A sum of squares for a multi-spin Ising model in a transverse field on a trigonal bipyramid

Each site has a spin ½ with Pauli matrices X, Y, Z, and a string is a product of these. Enclose the lowest eigenvalue E₀ of
  (a) H = −Z₁Z₂Z₃ − Z₁Z₂Z₄ − Z₁Z₂Z₅ − Z₁Z₃Z₄ − Z₁Z₃Z₅ − Z₂Z₃Z₄ − Z₂Z₃Z₅ − 5X₁ − 5X₂ − 5X₃ − 5X₄ − 5X₅
  (b) H = −Z₁Z₂Z₃ − Z₁Z₂Z₄ − Z₁Z₂Z₅ − 4Z₁Z₃Z₄ − 4Z₁Z₃Z₅ − 4Z₂Z₃Z₄ − 4Z₂Z₃Z₅ − 2X₁ − X₂ − X₃ − 2X₄ − 2X₅

Bounds are rounded outwards (lower ones down, upper ones up). Unless stated otherwise, percentages come from the rounded numbers as printed.

(a) Giving each term its own lowest eigenvalue, E₀ ≥ −32. The aim is to write the energy as a constant plus squares A†A, whose means cannot be negative. H is unchanged by the site permutations (1 2 3), (1 2) and (4 5). Average the ground state over the group that these generate, and write ≃ between operators that then have equal means. Then H ≃ −Z₁Z₂Z₃ − 6Z₁Z₂Z₄ − 15X₁ − 10X₄. In A†A, two strings with real coefficients leave a cross term only if they commute, and a relative factor i reverses that. Take
  A₁ = 8 − 2Z₂Z₃Z₅ − 5X₃ − 3X₅
    A₁² = 102 − 32Z₂Z₃Z₅ − 80X₃ − 48X₅ + 30X₃X₅ ≃ 102 − 32Z₁Z₂Z₄ − 80X₁ − 48X₄ + 30X₁X₄
Let W = 3A₁², and compare it with the energy term by term:
operator | coefficient in W | in 16H
Z₁Z₂Z₃ | 0 | −16
Z₁Z₂Z₄ | 3·(−32) = −96 | −96
X₁ | 3·(−80) = −240 | −240
X₄ | 3·(−48) = −144 | −160
X₁X₄ | 3·30 = 90 | 0
1 | 3·102 = 306 | 0
So 16H ≃ W − 306 − 16Z₁Z₂Z₃ − 16X₄ − 90X₁X₄. As ⟨W⟩ ≥ 0 and no string's mean exceeds 1 in size, E₀ ≥ (−306 − 16 − 16 − 90)/16 = −107/4 = −26.75.

For an upper bound, take the state with X₁ = X₂ = X₃ = X₄ = X₅ = 1. Only products of the fixed strings have nonzero means, so ⟨Z₁Z₂Z₃⟩ = ⟨Z₁Z₂Z₄⟩ = ⟨Z₁Z₂Z₅⟩ = ⟨Z₁Z₃Z₄⟩ = ⟨Z₁Z₃Z₅⟩ = ⟨Z₂Z₃Z₄⟩ = ⟨Z₂Z₃Z₅⟩ = 0. This gives ⟨H⟩ = −5 − 5 − 5 − 5 − 5 = −25.

Hence −26.75 ≤ E₀ ≤ −25, a gap of 7.0% of the trial energy's depth below the spectrum's mean (at 0). Numerically (uncertified) E₀ ≈ −25.2392, so the lower bound has 86% of the slack.

(b) Term by term, E₀ ≥ −27. H is unchanged by the site permutation (4 5). Average the ground state over the group that this generates, and write ≃ between operators that then have equal means. Then H ≃ −Z₁Z₂Z₃ − 2Z₁Z₂Z₄ − 8Z₁Z₃Z₄ − 8Z₂Z₃Z₄ − 2X₁ − X₂ − X₃ − 4X₄. Take
  A₁ = 6 − Z₁Z₂Z₃ − 2Z₁Z₂Z₅ − 2X₁ − X₂ + 2iZ₁Y₃Z₄ − 2iZ₁Y₃Z₅ − 3Z₁Z₂
    A₁†A₁ = 63 − 12Z₁Z₂Z₃ − 24Z₁Z₂Z₅ − 24X₁ − 12X₂ − 36Z₁Z₂ + 4Z₃Z₅ − 4Z₂X₃Z₄ + 4Z₂X₃Z₅ + 6Z₃ + 12Z₅ + 4X₁X₂ − 8Y₁Y₃Z₄ + 8Y₁Y₃Z₅ − 8Z₄Z₅ ≃ 63 − 12Z₁Z₂Z₃ − 24Z₁Z₂Z₄ − 24X₁ − 12X₂ − 36Z₁Z₂ + 4Z₃Z₄ + 6Z₃ + 12Z₄ + 4X₁X₂ − 8Z₄Z₅
  A₂ = 12 − 7Z₁Z₃Z₄ − 6Z₂Z₃Z₄ − X₃ − 4X₄ + Z₄Z₅
    A₂² = 247 − 168Z₁Z₃Z₄ − 144Z₂Z₃Z₄ − 24X₃ − 96X₄ + 24Z₄Z₅ + 84Z₁Z₂ − 14Z₁Z₃Z₅ − 12Z₂Z₃Z₅ + 8X₃X₄ − 2X₃Z₄Z₅ ≃ 247 − 182Z₁Z₃Z₄ − 156Z₂Z₃Z₄ − 24X₃ − 96X₄ + 24Z₄Z₅ + 84Z₁Z₂ + 8X₃X₄ − 2X₃Z₄Z₅
  A₃ = X₁ − 4X₂ − 4iY₂Z₃Z₄
    A₃†A₃ = 33 − 8X₁X₂ − 32Z₂Z₃Z₄
Let W = 2A₁†A₁ + A₂² + A₃†A₃:
operator | in W | in 24H
Z₁Z₂Z₃ | 2·(−12) = −24 | −24
Z₁Z₂Z₄ | 2·(−24) = −48 | −48
Z₁Z₃Z₄ | −182 | −192
Z₂Z₃Z₄ | −156 − 32 = −188 | −192
X₁ | 2·(−24) = −48 | −48
X₂ | 2·(−12) = −24 | −24
X₃ | −24 | −24
X₄ | −96 | −96
Z₁Z₂ | 2·(−36) + 84 = 12 | 0
Z₃Z₄ | 2·4 = 8 | 0
Z₃ | 2·6 = 12 | 0
Z₄ | 2·12 = 24 | 0
X₁X₂ | 2·4 − 8 = 0 | 0
Z₄Z₅ | 2·(−8) + 24 = 8 | 0
X₃X₄ | 8 | 0
X₃Z₄Z₅ | −2 | 0
1 | 2·63 + 247 + 33 = 406 | 0
So 24H ≃ W − 406 − 10Z₁Z₃Z₄ − 4Z₂Z₃Z₄ − 12Z₁Z₂ − 8Z₃Z₄ − 12Z₃ − 24Z₄ − 8Z₄Z₅ − 8X₃X₄ + 2X₃Z₄Z₅. Thus E₀ ≥ (−406 − 10 − 4 − 12 − 8 − 12 − 24 − 8 − 8 − 2)/24 = −247/12 ≥ −20.5834.

For an upper bound, start from the state with Z₁Z₂Z₃ = Z₁Z₂Z₄ = Z₂Z₃Z₄ = Z₁Z₃Z₅ = Z₂Z₃Z₅ = 1. With c = cos θ and s = sin θ, U = exp(iθG/2) has U†PU = cP + i·sPG if P anticommutes with G. Apply U in turn for
  G = Z₂Z₃Y₅, c₁ = 40/41, s₁ = −9/41
  G = Z₂Z₃Y₄, c₂ = 40/41, s₂ = −9/41
  G = Y₁Z₂Z₃, c₃ = 40/41, s₃ = −9/41
Only products of the fixed strings have nonzero means in the starting state, so ⟨Z₁Z₂Z₃⟩ = c₃ = 40/41, ⟨Z₁Z₂Z₄⟩ = ⟨Z₁Z₃Z₄⟩ = c₂c₃ = 1600/1681, ⟨Z₁Z₂Z₅⟩ = ⟨Z₁Z₃Z₅⟩ = c₁c₃ = 1600/1681, ⟨Z₂Z₃Z₄⟩ = c₂ = 40/41, ⟨Z₂Z₃Z₅⟩ = c₁ = 40/41, ⟨X₁⟩ = −s₃ = 9/41, ⟨X₂⟩ = ⟨X₃⟩ = 0, ⟨X₄⟩ = −s₂ = 9/41, ⟨X₅⟩ = −s₁ = 9/41. This gives ⟨H⟩ = −40/41 − 1600/1681 − 1600/1681 − 4·(1600/1681) − 4·(1600/1681) − 4·(40/41) − 4·(40/41) − 2·(9/41) − 2·(9/41) − 2·(9/41) ≤ −19.6157.

Hence −20.5834 ≤ E₀ ≤ −19.6157, a gap of 4.9% of the trial energy's depth below the spectrum's mean (at 0). Numerically E₀ ≈ −19.7083, so the lower bound has 90% of the slack. Of the unrounded lower bound's slack in the ground state, in shares rounded to add up, the squares in turn hold 15%, 19%, 9%, and the leftover terms 57%.